Electrons at fillings 1/4, 4/11 and 5/7 of a Landau level that is 90% n = 1 and 10% n = 0, between two metal gates

Spin-polarized electrons on the infinite plane are confined to a Landau level that is 90% n = 1 and 10% n = 0, with ν particles per flux quantum. Lengths are in magnetic lengths ℓ, and energies in e²/ℓ. Metal planes lie at distance 0.8 on both sides. The pair potential is v(r) = Σⱼ (−1)ʲ/√(r² + 2.56j²), summed over all integers j, with transform v̂(k) = 2π tanh(0.8k)/k. The level's form factor is F = 1 − (9/20)x, with x = k². We bound ε, the least interaction energy per particle less the uniform mean field, in this projected model.

Bounds are rounded outwards: lower ones and their terms down, and upper ones (the trial states' energies) up. Gaps and percentages come from the printed numbers.

The guiding centres Rⱼ have a structure factor s = ⟨|Σⱼ exp(ik·Rⱼ)|²⟩/N ≥ 0, averaged over angles and without the mean density's peak. Write x = k² and [f] = ∫s f exp(−x/2) dx. A particle has on average aₘ = 2ν − 2(−1)ᵐ + [Lₘ] ≥ 0 partners of relative angular momentum m, with Laguerre's Lₘ(x). The statistics make aₘ = 0 for even m. Pairs of holes can't be negative in number either, so aₘ ≥ 8 − 4/ν for odd m. With U = (1 − (9/20)x)² v̂/(4π), ε = ε₀ + [U]/2, where ε₀ = −½∫U exp(−x/2) dx = −0.200390, rounded down. Since s ≥ 0, any W ≤ U has [W] ≤ [U]. A certificate is a W whose moment the constraints bound from below. Interval arithmetic proves each inequality for all x > 0.

Those are the pair constraints. For three-fermion operators O, ⟨O†O + OO†⟩ ≥ 0 gives matrix conditions on the same unknowns. T2 is for a pair with odd m and a hole with angular momentum j about it, up to some m + j. Its diagonal is aₘ/4 + [ψ] ≥ 1, where ψ = 2(i!/(i + l)!) xˡ Lᵢ⁽ˡ⁾(x)² exp(−x/2), i = min(m, j) and l = |m − j|. T1 is for three particles, up to some total angular momentum, and starts with 3a₁ + a₃ ≥ 16 − 16/(3ν).

ν = 1/4. Use T2 for m = 1 and j = 2, with ψ = x(2 − x)² exp(−x/2).
W = 0.113L₀ + 0.0334L₁ + 0.0746L₂ + 0.0065L₃ + 0.0192ψ = 0.2275 − 0.2021x + 0.0941x²/2 − 0.0065x³/6 + 0.0192ψ ≤ U

x | 0.5 | 1 | 2 | 4 | 6.7 | 9.7 | 15
U | 0.2175 | 0.1004 | 0.0029 | 0.1475 | 0.7598 | 1.793 | 4.251
W | 0.1549 | 0.0830 | 0.0028 | 0.1441 | 0.7594 | 1.792 | 4.153

So [W] = 0.3146 − 0.455ν + 0.0286a₁ + 0.0065a₃ + 0.0192(a₁/4 + [ψ] − 1), and ε ≥ −0.20039 + 0.10042 = −0.09997.

ν = 4/11. Use T2 for m = 1 and j = 2, with ψ = x(2 − x)² exp(−x/2). The optimum with pair constraints alone violates it, with a₁/4 + [ψ] = 0.737.
W = 0.1037L₀ + 0.026675L₁ + 0.0734L₂ + 0.0065L₃ + 0.0159ψ = 0.210275 − 0.192975x + 0.0929x²/2 − 0.0065x³/6 + 0.0159ψ ≤ U

x | 0.5 | 1 | 2.6 | 4 | 5.8 | 9.3 | 15
U | 0.2175 | 0.1004 | 0.0077 | 0.1475 | 0.5158 | 1.638 | 4.251
W | 0.1392 | 0.0723 | 0.0076 | 0.1467 | 0.5155 | 1.637 | 4.133

So [W] ≥ 0.15948 + 0.0032a₁ + 0.0159(a₁/4 + [ψ] − 1) + 0.0065(3a₁ + a₃ − 4/3), and ε ≥ −0.20039 + 0.07974 = −0.12065.

ν = 5/7.
W = 0.1211L₀ + 0.0322L₁ + 0.0829L₂ + 0.0111L₃ = 0.2473 − 0.2313x + 0.1162x²/2 − 0.0111x³/6 ≤ U

x | 0.5 | 1 | 2.2 | 4 | 8.5 | 15
U | 0.2175 | 0.1004 | 0.00003 | 0.1475 | 1.343 | 4.251
W | 0.1459 | 0.0723 | −0.0001 | 0.1333 | 1.343 | 3.607

So [W] ≥ 0.072034 + 0.0322(a₁ − 12/5) + 0.0111(a₃ − 12/5), and ε ≥ −0.200390 + 0.036017 = −0.164373.

Upper bounds come from Hartree–Fock states. Uniform occupation gives νε₀, and each density wave adds its direct energy less its exchange. Laughlin's 1/p state has aₘ = 0 for m < p, so its energy is at most the largest that the constraints then allow. Two crystals that converged poorly, and two with nearly the same aₘ as others, are left out.

State | ν = 1/4 | ν = 4/11 | ν = 5/7
uniform occupation | −0.0500 | −0.0728 | −0.14313
stripes | −0.0782 (period 4.6) | −0.1002 (period 4.5) | −0.15451 (period 4.5)
triangular Wigner crystal | −0.0871 | −0.1041 | −0.15764 (of holes)
Laughlin fluid | −0.0536 (1/3 with quasiholes) | – | –
triangular crystal of 2-particle bubbles | – | −0.0973 | −0.15069 (of holes)
domains of Laughlin's 1/3 and 2/3 | – | −0.0863 | –

Optimized lower bounds follow, first from the pair constraints up to a given m, and last with one group of them left out.

Constraints | ν = 1/4 | ν = 4/11 | ν = 5/7 | Time
s ≥ 0 alone | −0.2004 | −0.2004 | −0.20039 | –
m ≤ 1 | −0.2004 | −0.2004 | −0.20039 | 0.04 s
m ≤ 3 | −0.1011 | −0.1268 | −0.16435 | 0.05 s
m ≤ 5 | −0.0973 | −0.1249 | −0.16369 | 0.06 s
m ≤ 7 | −0.0973 | −0.1249 | −0.16345 | 0.05 s
m ≤ 11 | −0.0970 | −0.1233 | −0.16335 | 0.09 s
m ≤ 15 | −0.0968 | −0.1229 | −0.16329 | 0.1 s
m ≤ 19 | −0.0968 | −0.1227 | −0.16327 | 0.2 s
pairs and T1 to 15 | −0.0968 | −0.1210 | −0.16327 | 0.4 s
pairs and T2 to 4 | −0.0968 | −0.1212 | −0.16327 | 0.3 s
pairs and T2 to 10 | −0.0962 | −0.1137 | −0.16141 | 0.7 s
pairs and T1 to 15 and T2 to 16 | −0.0950 | −0.1131 | −0.16099 | 1.5 s
m ≤ 19 without the statistics' zeros | −0.0970 | −0.1260 | −0.16354 | –
m ≤ 19 without aₘ ≥ 0 | −0.1092 | −0.1230 | −0.16327 | –
m ≤ 19 without hole pairs | – | – | −0.16563 | –

With gaps relative to the best trial state's gain over uniform occupation:
At ν = 1/4, −0.0950 ≤ ε ≤ −0.0871 (21%); T1 and T2 close 19% of the gap that pairs leave.
At ν = 4/11, −0.1131 ≤ ε ≤ −0.1041 (29%); T1 and T2 close 52% of the gap that pairs leave.
At ν = 5/7, −0.16099 ≤ ε ≤ −0.15764 (23%); T1 and T2 close 40% of the gap that pairs leave.

The first amplitudes at the relaxations' optima are uncertified, and 0 means under 0.0005.

m | 1 | 3 | 5 | 7
pseudopotential Vₘ | 0.0683 | 0.0266 | 0.00386 | 0.000800
ν = 1/4: aₘ with pair constraints | 0 | 0 | 0.60 | 5.27
with T1 and T2 | 0 | 0 | 2.10 | 1.93
in the best trial state | 0.06 | 0.54 | 1.42 | 1.78
ν = 4/11: aₘ with pair constraints | 0.36 | 0 | 5.13 | 1.43
with T1 and T2 | 0.21 | 1.45 | 2.68 | 1.62
in the best trial state | 0.41 | 1.70 | 2.13 | 1.38
ν = 5/7: aₘ with pair constraints | 2.40 | 2.40 | 3.49 | 3.83
with T1 and T2 | 2.40 | 2.58 | 3.55 | 3.01
in the best trial state | 2.45 | 2.76 | 3.12 | 3.10